Young-diagram inequalities for the SU(5) two-leg ladder

For each n ∈ ℤ, the sites aₙ and bₙ have five states (colours), P swaps two sites, and

H = Σₙ [P(aₙ, aₙ₊₁) + P(bₙ, bₙ₊₁) − 2 P(aₙ, bₙ)].

Bound the ground-state energy per cell, e, in exact rationals.

Bounds and percentage ranges are rounded outwards (lower ends down, upper ends up). The gap and percentages come from the printed bounds.

Averaged over n, let x = ⟨P(aₙ, aₙ₊₁) + P(bₙ, bₙ₊₁)⟩/2 and y = ⟨P(aₙ, bₙ)⟩, so that e = 2x − 2y. A block here is two groups of sites, with one coupling inside each and one between them. The sum P(A) of all swaps in a group equals Σ(column − row) over the boxes of its Young diagram, which has at most five rows and is written by row lengths. The swaps across are P(A; B) = P(A ∪ B) − P(A) − P(B), and α⊗β → γ gives the diagrams of A, B and A ∪ B. A block's lowest level, averaged over its images under the lattice's symmetries, is a linear inequality on the means, and a linear program combines these.

Single bonds give x ≥ −1 and y ≤ 1, so e ≥ −2 − 2 = −4. Such blocks of three, four, five or six gain nothing in x and y alone.

All two-group blocks of up to six among seven consecutive sites (ordered a₁, b₁, a₂, …), with 7 unknowns, stay at −4.

From above, take products of antisymmetrized blocks. A swap is −1 inside one, and between blocks its mean is the chance of equal colours. Periods of 1, 2, 3, 4 and 5 cells were searched.
- Single sites, repeated every two cells: give colour 1 to a₁, b₁ and colour 2 to a₂, b₂. Then x = 0 and y = 1, so e ≤ −2.
- Pairs: nothing lower was found.
- Up to five sites: nothing lower was found.

Numerically, weighted clusters of 7 sites certify e ≥ −3.302 (2 s), and a matrix-product state of bond dimension 32 certifies e ≤ −3.064 (34 s). The gap between the rational bounds −4 and −2 is 2.00, about 65% of |e| ≈ 3.064. By the numerical bounds, the rational lower bound's own error is 34 to 47% of that gap.

The matrix-product state has x = −0.619 and y = 0.913 (uncertified). Its excess over −4, which includes its own error, is the sum of each inequality's slack times its multiplier:

inequality | slack | multiplier | product
x ≥ −1 | 0.381 | 2 | 0.762
y ≤ 1 | 0.087 | 2 | 0.174

These products, from the rounded means, add up to 0.936.